How many s, p, d and f electrons does Cs¹⁴⁺ have?

Cs¹⁴⁺ (niobium-like caesium) has 41 electrons and a fixed nucleus, with H = Σᵢ(−½∇ᵢ² − 55/rᵢ) + W (continuum, nonrelativistic, atomic units), where W sums 1/rᵢⱼ over 820 pairs. Let n count the electrons with orbital angular momentum l. Bound ⟨n⟩ in an exact ground state, of energy E.

Bounds are rounded outwards (lower ones down, upper ones up). The gap and percentages come from the printed numbers.

The Hartree–Fock determinant [Kr] 4d⁵ ⁶S gives E ≤ −7485. So for any number t, a lower bound L on H + tn gives, in the ground state, t⟨n⟩ ≥ L − E ≥ L + 7485. Smearing the 41 electrons to Gaussians of width s lowers their repulsion, and their difference from a screening charge (charges q shaped like exp(−r²/a²)) has a positive Coulomb energy. Dropping that square gives Onsager's inequality W ≥ Σᵢu(rᵢ) − D, with u(r) = maxₛ[Σq erf(r/√(a² + s²))/r − 1/(√(2π)s)] and D = ΣΣqq′/√(π(a² + a′²)). That leaves independent electrons, whose lowest levels we add up. At t = 0, (q, a) = (1.7, 0.027), (6.2, 0.079), (16.8, 0.22), (16, 0.59) gives D ≤ 2434.08 (the unrounded sum of self-energies near 42.7, 194, 512, 173 and cross terms near 142, 145, 52.0, 503, 188, 482). At a few radii, with one term for each Gaussian and the smeared electron's self-energy last, adding the terms as rounded:

r | best s | u(r) | screened charge 55 − ru
0.02 | 0.020 | 51 + 84 + 86 + 31 − 20 = 232 | 50.4
0.05 | 0.029 | 31.5 + 74.3 + 84.0 + 30.5 − 13.8 = 206.5 | 44.7
0.1 | 0.044 | 16.9 + 54.7 + 79.2 + 30.2 − 9.1 = 171.9 | 37.8
0.2 | 0.074 | 8.5 + 30.7 + 65.3 + 29.3 − 5.4 = 128.4 | 29.3
0.5 | 0.17 | 3.40 + 12.40 + 33.23 + 24.02 − 2.35 = 70.70 | 19.7
1 | 0.37 | 1.70 + 6.20 + 16.78 + 15.32 − 1.08 = 38.92 | 16.1
2 | 0.86 | 0.85 + 3.10 + 8.39 + 7.95 − 0.46 = 19.83 | 15.3

Lower bounds on the filled levels of −½∇² − 55/r + u are 1s² −1287.69, 2s² −210.08, 2p⁶ −199.86, 3s² −53.81, 3p⁶ −49.29, 3d¹⁰ −40.68, 4s² −18.86, 4p⁶ −17.10, 4d⁵ −13.94, so E ≥ −5214.88 − 2434.08 ≥ −7649. That gap, 164 or 2.2% of the upper bound's size, gets divided by t, so t can't be small, while a large t distorts the atom.

The term tn shifts every level of one l by t, so t > 0 bounds the count from below and t < 0 from above. Each time the screening is refitted and the levels are refilled. An l that the determinant leaves empty is only lowered. The table has the best t of a round series, and, if that gives information, a smaller and a larger one.

l | t | L | count
s | 100 | −7159 | ≥ 3.2
s | 200 | −6760 | ≥ 3.6
s | 500 | −6152 | ≥ 2.6
s | −20 | −7877 | ≤ 19.6
s | −50 | −8443 | ≤ 19.2
s | −100 | −9785 | ≤ 23.0
p | 20 | −7387 | ≥ 4.9
p | 50 | −7080 | ≥ 8.1
p | 100 | −6779 | ≥ 7.0
p | −20 | −8093 | ≤ 30.4
p | −50 | −8873 | ≤ 27.8
p | −100 | −10635 | ≤ 31.5
d | 15 | −7480 | ≥ 0.3
d | 30 | −7330 | ≥ 5.1
d | 70 | −7275 | ≥ 3.0
d | −20 | −8060 | ≤ 28.8
d | −50 | −8767 | ≤ 25.7
d | −100 | −10300 | ≤ 28.2
f | −15 | −7766 | ≤ 18.8
f | −30 | −7961 | ≤ 15.9
f | −70 | −8822 | ≤ 19.1

With the s levels raised by 200, (q, a) = (1.8, 0.028), (5.8, 0.082), (14.9, 0.21), (18.4, 0.6) gives D ≤ 2315.77 and, per electron, the lower bounds 1s² −1095.56, 2p⁶ −205.47, 3p⁶ −52.12, 3d¹⁰ −43.76, 4p⁶ −17.82, 2s² −15.24, 4d⁹ −14.63, so H + tn ≥ −4443.33 − 2315.77 ≥ −6760. Compared with t = 0, the filling has 4 more in 4d, with 2 fewer in 3s and 2 fewer in 4s. Hence the s count is ≥ (−6760 + 7485)/200 ≥ 3.6.

With the p levels raised by 50, (q, a) = (1.8, 0.028), (7, 0.09), (11.1, 0.21), (20.8, 0.58) gives D ≤ 2211.03 and, per electron, the lower bounds 1s² −1301.51, 2s² −219.71, 2p⁶ −160.14, 3s² −59.23, 3d¹⁰ −46.94, 4s² −20.44, 4d¹⁰ −15.49, 4f⁷ −11.58, so H + tn ≥ −4867.98 − 2211.03 ≥ −7080. Compared with t = 0, the filling has 5 more in 4d and 7 more in 4f, with 6 fewer in 3p and 6 fewer in 4p. Hence the p count is ≥ (−7080 + 7485)/50 ≥ 8.1.

With the d levels lowered by 50, (q, a) = (2.3, 0.031), (9.9, 0.11), (13.3, 0.28), (15.3, 0.89) gives D ≤ 2103.00 and, per electron, the lower bounds 1s² −1303.00, 2s² −222.15, 2p⁶ −212.44, 3d¹⁰ −100.31, 4d¹⁰ −68.28, 3s² −62.78, 5d⁹ −58.61, so H + tn ≥ −6663.89 − 2103.00 ≥ −8767. Compared with t = 0, the filling has 5 more in 4d and 9 more in 5d, with 6 fewer in 3p, 2 fewer in 4s and 6 fewer in 4p. Hence the d count is ≤ (−8767 + 7485)/(−50) ≤ 25.7.

Taking the best rows, and that each count lies between 0 and 41:

l | determinant | certified
s | 2 + 2 + 2 + 2 | 3.6 to 19.2
p | 6 + 6 + 6 | 8.1 to 27.8
d | 10 + 5 | 5.1 to 25.7
f | 0 | 0.0 to 15.9

The lower bounds account for 16.8 of the 41 electrons, or 41%. The table shows a positive mean count for s, p and d, and leaves that open for f.